⁵²Cr in the f7/2–p3/2 shell model with a Gaussian force, spin 3

⁵²Cr is modelled as four protons and eight neutrons outside an inert ⁴⁰Ca core, in the finite basis of the orbits 0f7/2 and 1p3/2 at ε = 0 and 2.1 MeV. They interact only through the force v exp(−r₁₂²/(0.8 b)²), for oscillator orbitals of length b, with v = −48, −32, 16 and 80 MeV in triplet-even, singlet-even, triplet-odd and singlet-odd states. Bound E, the lowest of the 2,159 levels with spin I = 3.

Bounds are rounded outwards (lower ones down, upper ones up). Gaps come from the printed numbers.

Diagonal elements of the interaction V, in MeV:
f7/2–f7/2, J = 0…7: −1.26, 0.46, −0.26, −0.19, −0.09, −0.57, −0.02, −1.86
f7/2–p3/2, J = 2…5: 0.34, −0.62, 0.02, −1.77 (T = 0) and −0.62, 0.10, −0.17, 0.27 (T = 1)
p3/2–p3/2, J = 0…3: −1.16, −0.35, −0.17, −1.66
Between J = 0 pairs in f7/2, p3/2, V ≈ [−1.26, −0.52; −0.52, −1.16].

Average over all determinants of protons (f7/2)⁴, neutrons (f7/2)⁸. Pair counts times means of the unrounded V, isospin 0 then 1, are 18·(−0.9467) + 48·(−0.1308) for f7/2–f7/2. With Σε = 0, this centroid, taken without regard to spin, is −23.32.

H is the sum over 66 pairs of V + (ε₁ + ε₂)/11, whose lowest eigenvalues, with their (J, T), are at least −1.895 (5, 0), −1.858 (7, 0), −1.587 (0, 1) and −1.553 (3, 0). So E ≥ 66·(−1.895) ≥ −125.07. By Yang's bound one pair state holds at most 12·14/(2·24) = 7/2 pairs, so filling the multiplets gives E ≥ (77/2)·(−1.895) + (55/2)·(−1.858) ≥ −124.06.

Minimizing ⟨H⟩ over two-body density matrices that obey necessary conditions gives a lower bound. Coupled to good angular momentum, the matrix has 30 entries, with ⟨I²⟩ = 12 (which fixes the spin only on average) and ⟨T²⟩ ≥ 6. D, Q and G require ⟨O†O⟩ ≥ 0 for O = aa, a†a† and a†a, and T1 and T2 require ⟨O†O + OO†⟩ ≥ 0 for a†a†a† and a†a†a, in blocks labelled by the rank and isospin of O. Where a row's optimum clearly violates a block not yet imposed, one is named. The last row gives up isospin averaging, to fix exactly Z = 4 valence protons.
conditions | blocks, largest size | E ≥ | gap | violated eigenvalue | time
D | 12, 3 | −92.31 | 3409% | G(1, 0): −7.7 | 20 ms
DQ | 24, 3 | −90.47 | 3320% | G(1, 0): −5.0 | 20 ms
DG | 28, 4 | −30.77 | 407% | Q(3, 0): −0.066 | 30 ms
DQG | 40, 4 | −30.47 | 393% | T2(5/2, 1/2): −0.21 | 40 ms
+T1 | 58, 12 | −28.72 | 307% | T2(7/2, 1/2): −0.13 | 80 ms
+T2 | 79, 34 | −26.66 | 207% | – | 0.2 s
+sharp Z | 86, 68 | −25.53 | 152% | – | 1 s
From above, diagonalization (16,664 states, 7 s) gives −22.42. So −25.53 ≤ E ≤ −22.42 MeV, with the lower bound from the +sharp Z row, whose own certificate isn't printed. Gaps to that upper bound are shares of 2.05 MeV, the depth of V's lowest eigenvalue.

In the trial state, the DQG certificate's squares make up its gap of 8.05 MeV (G 85%, Q 10%, D 5%). Of its 16 G blocks, these matter most. Listed, from unrounded values, are the lowest eigenvalue at the DQ optimum, the MeV lost if the block is dropped, its squares' value in the trial state, and the main transitions in its leading square.
block | eigenvalue | loss | value | transitions
(1, 1) | −1.79 | 4.6 | 2.07 | 52% f7/2→f7/2, 48% p3/2→p3/2
(3, 1) | −1.33 | 1.1 | 2.02 | 45% f7/2→f7/2, 28% p3/2→p3/2, 23% p3/2→f7/2
(3, 0) | −5.00 | 0.60 | 0.41 | 75% p3/2→f7/2, 21% f7/2→f7/2
(5, 0) | −2.83 | 0.41 | 0.32 | 51% p3/2→f7/2, 39% f7/2→f7/2, 10% f7/2→p3/2
(2, 0) | −2.83 | 0.37 | 0.44 | 67% p3/2→f7/2, 16% f7/2→f7/2, 10% f7/2→p3/2
(2, 1) | −0.61 | 0.33 | 0.60 | 57% p3/2→f7/2, 28% f7/2→f7/2, 11% p3/2→p3/2
(7, 0) | −1.52 | 0.11 | 0.31 | 100% f7/2→f7/2
(1, 0) | −5.00 | 0.084 | 0.19 | 88% p3/2→p3/2, 12% f7/2→f7/2

The orbits' occupations (uncertified), and the number of pairs in the fullest J = 0 isotriplet:
optimum | f7/2 | p3/2 | pairs
DQ | 8.00 | 4.00 | 38.14
DQG | 9.92 | 2.08 | 3.61
+T1 | 10.47 | 1.53 | 3.33
+T2 | 11.33 | 0.67 | 2.50
diagonalization | 10.72 | 1.28 | 2.33

The lowest level of each of these spins, with the same H, has these two lower bounds and upper bound:
I | DQG | +T2, proton number fixed exactly | E ≤
0 | −30.50 | −25.66 | −25.53
1 | −30.49 | −25.64 | −21.94
2 | −30.48 | −25.60 | −24.59
3 | −30.47 | −25.53 | −22.42
4 | −30.44 | −25.42 | −24.20
5 | −30.40 | −25.26 | −23.67
6 | −30.31 | −25.05 | −24.10
These figures can't order I = 1, 2 or 3 against I = 0. Above the I = 0 level, I = 4 lies at 0.11 to 1.46, I = 6 lies at 0.48 to 1.56 and I = 5 lies at 0.27 to 1.99 MeV. A mixture of the I = 0 and 6 trial states has the same ⟨I²⟩ as I = 3 and an energy of at most −25.12, so no further positivity condition could lift that spin's bound above that energy.